Hydrogen in a slit ball with a Robin wall: Temple and Lehmann bounds

In atomic units, H = −½∇² − 1/r acts in the 3D continuum region r < 6, 0 < φ < 2π, with ∂ψ/∂r = −½ψ at r = 6 and ψ = 0 on the flat part of the boundary. The wave function is regular at r = 0. Enclose E, the second level with the angular factor (sin θ)^(1/2) sin(φ/2). Levels are counted within that sector.

Bounds, including intermediate ones, are rounded outwards (lower ones down, upper ones up). Gaps and percentages come from the printed numbers.

If E < ρ ≤ E₃, the third level, then (H − E)(H − ρ) ≥ 0. That gives Temple's E ≥ ⟨H⟩ − variance/(ρ − ⟨H⟩) whenever ⟨H⟩ < ρ. A polynomial with two nodes whose local energy Hψ/ψ is proved to exceed 0.598 shows that E₃ does too. Rounding down, take ρ = 0.59.

The angular factor is an eigenfunction of the angular Laplacian with eigenvalue −3/4. Put r = 6x and write the radial function as r^(1/2) f(x). On 0 < x < 1,
  Hf = [−x f″ − 3f′ − 12f]/(72x).
The measure is x³ dx, and f needs f′(1) = −(7/2)f(1). The first three basis functions are
  f₁ = 9 − 7x,  Hf₁ = −(29/24)/x + 7/6
  f₂ = 11x − 9x²,  Hf₂ = −(11/24)/x − 5/6 + (3/2)x
  f₃ = 13x² − 11x³,  Hf₃ = −13/9 + (1/8)x + (11/6)x²
i, j | ⟨fᵢ, fⱼ⟩ | ⟨fᵢ, Hfⱼ⟩ | ⟨Hfᵢ, Hfⱼ⟩
1, 1 | 193/60 | −83/160 | 451/3456
1, 2 | 37/15 | −53/160 | 1523/17280
2, 2 | 337/168 | −221/1120 | 223/3456
1, 3 | 111/56 | −167/720 | 6773/103680
2, 3 | 47/28 | −313/2520 | 39581/725760
3, 3 | 521/360 | −739/12096 | 2213/40320

The 2×2 secular equation 16488ε² + 1843ε − 330 = 0 has roots −0.20800 and 0.096224 (rounded up), so E ≤ 0.096224. Lehmann's vector, which maximizes the Temple bound, is near
  f = 2f₁ − 3f₂ = 18 − 47x + 27x²,
  Hf = −(25/24)/x + 29/6 − (9/2)x,
with ⟨H⟩ = 417/4436 ≈ 0.09400 and variance 0.02531. Subtracting 0.02531/0.496 ≈ 0.05103 gives E ≥ 0.0429.
The 3×3 secular equation 345888ε³ − 168552ε² − 42077ε + 2744 = 0 has roots −0.22192, 0.054608 and 0.65463 (rounded up), so E ≤ 0.054608. Lehmann's vector is near
  f = 8f₁ − 17f₂ + 7f₃ = 72 − 243x + 244x² − 77x³,
  Hf = −(15/8)/x + 241/18 − (197/8)x + (77/6)x²,
with ⟨H⟩ = 28051/487920 ≈ 0.05749 and variance 0.003215. Subtracting 0.003215/0.5325 ≈ 0.00604 gives E ≥ 0.05145.

More polynomials close the gap, which is given relative to Δ = E₃ − E ≈ 0.545:
functions | Ritz upper | Temple with Ritz's vector | Lehmann lower | gap/Δ | seconds
2 | 0.097 | 0.039 | 0.042 | 0.10 | 0.002
3 | 0.0547 | 0.0500 | 0.0517 | 0.0055 | 0.003
4 | 0.053206 | 0.053174 | 0.053194 | 2.2e-5 | 0.004
5 | 0.05320080 | 0.05320055 | 0.05320069 | 2.0e-7 | 0.005
7 | 0.0532007783328 | 0.0532007783296 | 0.0532007783305 | 4.2e-12 | 0.009

At ρ = 0.59, raising the lower bound from 0.0517 to 0.0532007783305 closes 50% of the 3-function gap.

Local-energy bounds on the same level with ∂ψ/∂r = −σψ at r = 6:
σ | lower | upper
0 | −0.04702 | −0.04701
0.2 | −0.00008 | −0.00007
2 | 0.15466 | 0.15467
∞ (ψ = 0) | 0.22300 | 0.22301
The level crosses zero between σ = 0.2 and 2.